Two qubits with XX coupling, and one mode with rotating-wave coupling

With Pauli matrices X, Y, Z and an untruncated oscillator a, in units of a's quantum,
H = 0.25(Z₁ + Z₂) + 0.25X₁X₂ + a†a + [(X₁ + X₂ − i(Y₁ + Y₂))a† + h.c.].
Bound the ground energy E from below, by sums of squares and by constraints on the ground state's moments.

Bounds are rounded outwards (lower ones down, upper ones up). Gaps and percentages come from the printed numbers, unless stated otherwise.

H is real and commutes with Z₁Z₂(−1)^(a†a) and the relabelling (2 → 1, 1 → 2). A Ritz state with up to 12 quanta gives E ≤ −4.38389, which is S ≈ 3.82 below the uncoupled level at −0.559. Dropping the square A†A with A = X₁ + X₂ − i(Y₁ + Y₂) + a leaves −4 − 1.75(Z₁ + Z₂) − 1.75X₁X₂ − 2Y₁Y₂, so E ≥ −7.7500, a gap of 0.88 S.

Any other squares A†A may be dropped too, if what remains acts on the qubits alone. Letting A combine a, a† and qubit operators of the same symmetry gives −5.7778, closing 59% of that gap. No single further pair of terms, a symmetrized Pauli operator times a lowering and a raising operator, gains much.

Rounded, such a certificate is H = R + Σ Qᵢⱼvᵢ†vⱼ, with Q positive semidefinite and given by its lower triangle:
v = (X₁ + X₂, i(Y₁ + Y₂), X₁Z₂ + Z₁X₂, i(Y₁Z₂ + Z₁Y₂), a, a†),
Q = [1.012; −0.165, 1.011; −0.013, −0.137, 0.021; −0.19, −0.017, 0.009, 0.039; 0.625, −0.628, 0.066, −0.092, 0.669; 0.375, 0.372, −0.066, −0.092, 0, 0.331].
Expanding reproduces H's terms with oscillators, here up to adjoints and relabelling:
X₁a: 0.625 + 0.375 = 1
iY₁a: 0.628 + 0.372 = 1
a†a: 0.669 + 0.331 = 1
X₁Z₂a: 0.066 − 0.066 = 0
iY₁Z₂a: 0.092 − 0.092 = 0
What remains is R = −4.497 − 0.002(Z₁ + Z₂) − 1.304(X₁X₂ + Y₁Y₂) − 1.308Z₁Z₂, whose lowest eigenvalue gives E ≥ −5.809. This short version closes 58% of the first gap.

Allowing every A that is linear in the oscillator is the same as minimizing ⟨H⟩ over moments of degree 2 with all ⟨A†A⟩ ≥ 0, and gives −4.4055. An eigenstate also has ⟨[H, O]⟩ = 0, which that optimum violates. Of the most violated cases, these four gain most, with shares from unrounded bounds:
[H, X₁Z₂a] = −Z₂ + X₁X₂ − Z₁Z₂ − iX₁Y₂ − 0.5iY₂a − X₁Z₂a + 0.5iY₁Z₂a − 2(X₁X₂a² − X₁X₂a†a − Z₁Z₂a² + Z₁Z₂a†a) − 2i(X₁Y₂a² + X₁Y₂a†a) has the mean 0.029. Imposed alone, it closes under 1% of what is left.
[H, iY₁a] = −1 − Z₁ − iY₁X₂ − Y₁Y₂ + 0.5X₁a − iY₁a − 0.5Z₁X₂a − 2(Z₁a² + Z₁a†a) has the mean 0.25. Imposed alone, it closes under 1% of what is left.
[H, X₁a] = −1 − Z₁ − X₁X₂ + iX₁Y₂ − X₁a + 0.5iY₁a + 2(Z₁a² − Z₁a†a) has the mean −0.24. Imposed alone, it closes under 1% of what is left.
[H, iY₁Z₂a] = −Z₂ + iY₁X₂ + Y₁Y₂ − Z₁Z₂ + 0.5X₁Z₂a − iY₁Z₂a − 2i(Y₁X₂a² − Y₁X₂a†a) + 2(Y₁Y₂a² + Y₁Y₂a†a − Z₁Z₂a² − Z₁Z₂a†a) has the mean 0.015. Imposed alone, it closes under 1% of what is left.
A ground state has ⟨O†[H, O]⟩ ≥ 0 as well, since O cannot lower its energy. One case limits the fourth moment:
O = a²: ⟨2(X₁a†²a + X₂a†²a) − 2i(Y₁a†²a + Y₂a†²a) + 2a†²a²⟩ ≤ 0.

In the table O runs over the products whose commutator fits the degree, and ⟨Oᵢ†[H, Oⱼ]⟩ is a positive matrix. A row keeps the bound from a subset of its constraints if that came out higher.
constraints | moments | lower bound | gap/S | time
degree 2: squares | 19 | −4.4055 | 0.0057 | 10 ms
and [H, O] | 19 | −4.4055 | 0.0057 | 10 ms
and O†[H, O] | 19 | −4.4055 | 0.0057 | 30 ms
degree 4: squares alone | 44 | −4.4055 | 0.0057 | 30 ms
and O†[H, O] for O = a² | 44 | −4.4055 | 0.0057 | 30 ms
and [H, O] | 44 | −4.3960 | 0.0032 | 30 ms
and O†[H, O] | 44 | −4.3960* | 0.0032 | 80 ms
*Proved, but the solver was too inaccurate to tell whether these constraints give more.
Squares of degree 4 alone gain nothing, as their quartic terms cannot cancel. The solver's residuals are bounded with the ground state's ‖aᵏψ‖ ≤ 4ᵏ, which follows from taking those powers for O. Maximizing ⟨H⟩ under the last row's constraints gives E ≤ −4.18 with no trial state.

With ⟨H⟩ held below the Ritz bound, the sixth row encloses these moments of the equal mixture of ground states:
moment | first row's optimum (uncertified) | proved
⟨Z₁⟩ | 0.001 | [−0.005, 0.004]
⟨X₁X₂⟩ | 0.202 | [0.13, 0.36]
⟨X₁a⟩ | −0.468 | [−0.77, −0.33]
⟨iY₁a⟩ | −1.549 | [−1.68, −1.25]
⟨a²⟩ | −2.162 | [−2.66, −0.99]
⟨a†a⟩ | 3.615 | [3.28, 3.99]